Bounds on ground-state correlations in the t–J model on the diamond chain at n = 1/3

Spin-½ electrons move on an infinite one-dimensional lattice with sites A, B and C in each cell, and the operators c are projected so that no site is doubly occupied. Each cell's bonds, with the far end's cell offset in brackets, are A–B, A–C, B–A(1), C–A(1). Coordination numbers are 4 for A, and 2 for B and C.

  H = Σ_bonds [−t T_ij + J(S_i·S_j − (1/4) n_i n_j)],

with T_ij = Σ_σ (c†_iσ c_jσ + h.c.), n_i = n_i↑ + n_i↓ and S_i the spin at i. Here t = 1 and J = 0.2. There are n = 1/3 electrons per site, or 1 per cell, and e is the ground-state energy per site. What can be proved about ⟨S(A0)·S(B0)⟩ and ⟨n(A0)⟩ and about other local means, in any ground state averaged over the translations and point symmetries of H? Sites are named by position, so B1 is site B of cell 1.

Bounds and proved ranges are rounded outwards (lower ends down, upper ends up), and a tiny safety margin can shift even round values. Percentages and ratios come from the printed numbers.

Averaging also over spin rotations changes none of the means bounded here. The state's expectation values (moments) have the given density, and obey four more kinds of constraint. Minimizing and maximizing a mean over all symmetric moments that do so is a semidefinite program, whose dual certifies the range.

Positivity: ⟨O†O⟩ ≥ 0 for every O on one bond, and for all linear combinations of the following. Operators are taken from windows: those of radius 0 to 7, counted in bonds, around the site A0 hold 1, 5, 7, 11, 13, 17, 19 and 23 sites. The largest supplies c_i. That of radius 3 supplies S_i; n_i; c†_i c_j; c_i c_j; ñ_i c_j; S_i c_j. Here a pair i, j is a bond; ñ_i = n_i − 2/3. Adjoints and all spin components are included. Positivity is also imposed for all O on the sites A0 B0 C0 A1 B1. These involve 829 moments and give e ≥ −0.7127.

Energy: a ground state lies below every trial state. Uncorrelated sites, filled at random, have energy −1/135. A Fermi sea with one fixed spin direction on each site (a net spin of 0.17 per site) gives e ≤ −0.6002. Matrix-product states of bond dimension 16, 40 and 100 give e ≤ −0.6878, −0.6895 and −0.6897. So the moments' energy is held below −0.6897.

Stationarity: ⟨[H, O]⟩ = 0 for every number-conserving O. A search among O of low degree gave twelve independent equations with no new moments, raising the bound to −0.7117. An example follows. We write S_ij = ½ c†_i σ c_j + h.c. (σ being the Pauli matrices).
O = Σ_σ c†_iσ c_jσ − h.c., with i = B1, j = A1, gives after merging equivalent terms
  −2⟨n(A1)⟩ + 2⟨n(B1)⟩ + ⟨T(B1,C1)⟩ − ⟨T(A1,A2)⟩ + ⟨T(B0,B1)⟩ + ⟨T(C0,B1)⟩ − 0.5⟨n(A1) T(B1,C1)⟩ + 0.05⟨n(B1) T(A1,C1)⟩ + 2⟨S(A1)·S(B1,C1)⟩ − 0.2⟨S(B1)·S(A1,C1)⟩ − 0.05⟨n(A1) T(B1,A2)⟩ + 0.5⟨n(B1) T(A1,A2)⟩ + 0.2⟨S(A1)·S(B1,A2)⟩ − 2⟨S(B1)·S(A1,A2)⟩ + 0.05⟨n(B0) T(A1,B1)⟩ − 0.5⟨n(A1) T(B0,B1)⟩ − 0.2⟨S(B0)·S(A1,B1)⟩ + 2⟨S(A1)·S(B0,B1)⟩ + 0.05⟨n(C0) T(A1,B1)⟩ − 0.5⟨n(A1) T(C0,B1)⟩ − 0.2⟨S(C0)·S(A1,B1)⟩ + 2⟨S(A1)·S(C0,B1)⟩ = 0.
Without stationarity, the moments found at the lowest and highest ⟨S(A0)·S(B0)⟩ make it −0.08 and 0.01.

Stability: the state is a ground state of H − μN for some chemical potential μ, so ⟨O†[H − μN, O]⟩ ≥ 0. This is imposed for linear combinations of one-site operators from the window of radius 3. Since μ is unknown, they have to conserve N. For Hermitian O it is the sum rule ⟨[O, [H, O]]⟩ ≥ 0:
  O = n(A0) gives 4⟨T(A0,B0)⟩ ≥ 0;
  O = Sᶻ(A0) gives ⟨T(A0,B0)⟩ − (8/15)⟨S(A0)·S(B0)⟩ ≥ 0.

The table has the proved ranges as constraints are added, and then as some are weakened again.
constraints | ⟨S(A0)·S(B0)⟩ | ⟨n(A0)⟩ | seconds
single bonds and energy | −0.0742 to 0.0224 | 0.159 to 0.841 | <0.1
positivity and energy | −0.0505 to −0.0103 | 0.334 to 0.586 | 7
+ stationarity | −0.0471 to −0.0134 | 0.404 to 0.515 | 7
+ stability | −0.0471 to −0.0134 | 0.404 to 0.515 | 8
all four, with the mean-field ceiling −0.6002 | −0.0635 to 0.0247 | 0.330 to 0.614 | 7
no energy ceiling | −0.1251 to 0.0785 | 0.000 to 0.694 | 6
no energy ceiling and no stability | −0.1251 to 0.0834 | 0.000 to 0.695 | 6
For ⟨S(A0)·S(B0)⟩, stationarity narrows the range by 16%. With no ceiling it is 6.0 times as wide. For ⟨n(A0)⟩, stationarity narrows the range by 56%. With no ceiling it is 6.3 times as wide.

With all constraints, the proved ranges are these, beside uncertified values.
mean | bonds apart | proved range | best trial state | mean field
⟨n(A0)⟩ | 0 | 0.404 to 0.515 | 0.458 | 0.499
⟨n(B0)⟩ | 0 | 0.242 to 0.298 | 0.271 | 0.251
⟨T(A0,B0)⟩ | 1 | 0.504 to 0.524 | 0.507 | 0.450
⟨T(B0,C0)⟩ | 2 | 0.340 to 0.526 | 0.430 | 0.496
⟨T(A0,A1)⟩ | 2 | 0.209 to 0.414 | 0.311 | 0.003
⟨T(B0,C1)⟩ | 2 | 0.179 to 0.354 | 0.272 | 0.001
⟨S(A0)·S(B0)⟩ | 1 | −0.0471 to −0.0134 | −0.0358 | 0.0186
⟨S(B0)·S(C1)⟩ | 2 | −0.053 to 0.006 | −0.014 | 0.016
⟨S(B0)·S(C0)⟩ | 2 | −0.063 to −0.006 | −0.042 | 0.0003
⟨S(A0)·S(A1)⟩ | 2 | −0.161 to −0.009 | −0.078 | 0.062
⟨n(A0) n(B0)⟩ | 1 | 0.056 to 0.083 | 0.071 | 0.074
⟨n(B0) n(B1)⟩ | 2 | 0.033 to 0.100 | 0.062 | 0.063
⟨n(B0) n(C0)⟩ | 2 | 0.026 to 0.085 | 0.056 | 0.001
⟨n(A0) n(A1)⟩ | 2 | 0.142 to 0.269 | 0.206 | 0.249

The sign of the spin correlation is antiferromagnetic for ⟨S(A0)·S(B0)⟩, ⟨S(B0)·S(C0)⟩ and ⟨S(A0)·S(A1)⟩, and left open for ⟨S(B0)·S(C1)⟩. The ranges prove, for instance, ⟨n(A0)⟩ > ⟨n(B0)⟩, ⟨n(A0) n(A1)⟩ > ⟨n(B0) n(B1)⟩ and ⟨n(A0) n(A1)⟩ > ⟨n(B0) n(C0)⟩. They exclude the mean-field value of 8 of these means. The energy itself is known to 3.2% of the 0.6823 gained over the uncorrelated sites: −0.7117 ≤ e ≤ −0.6897.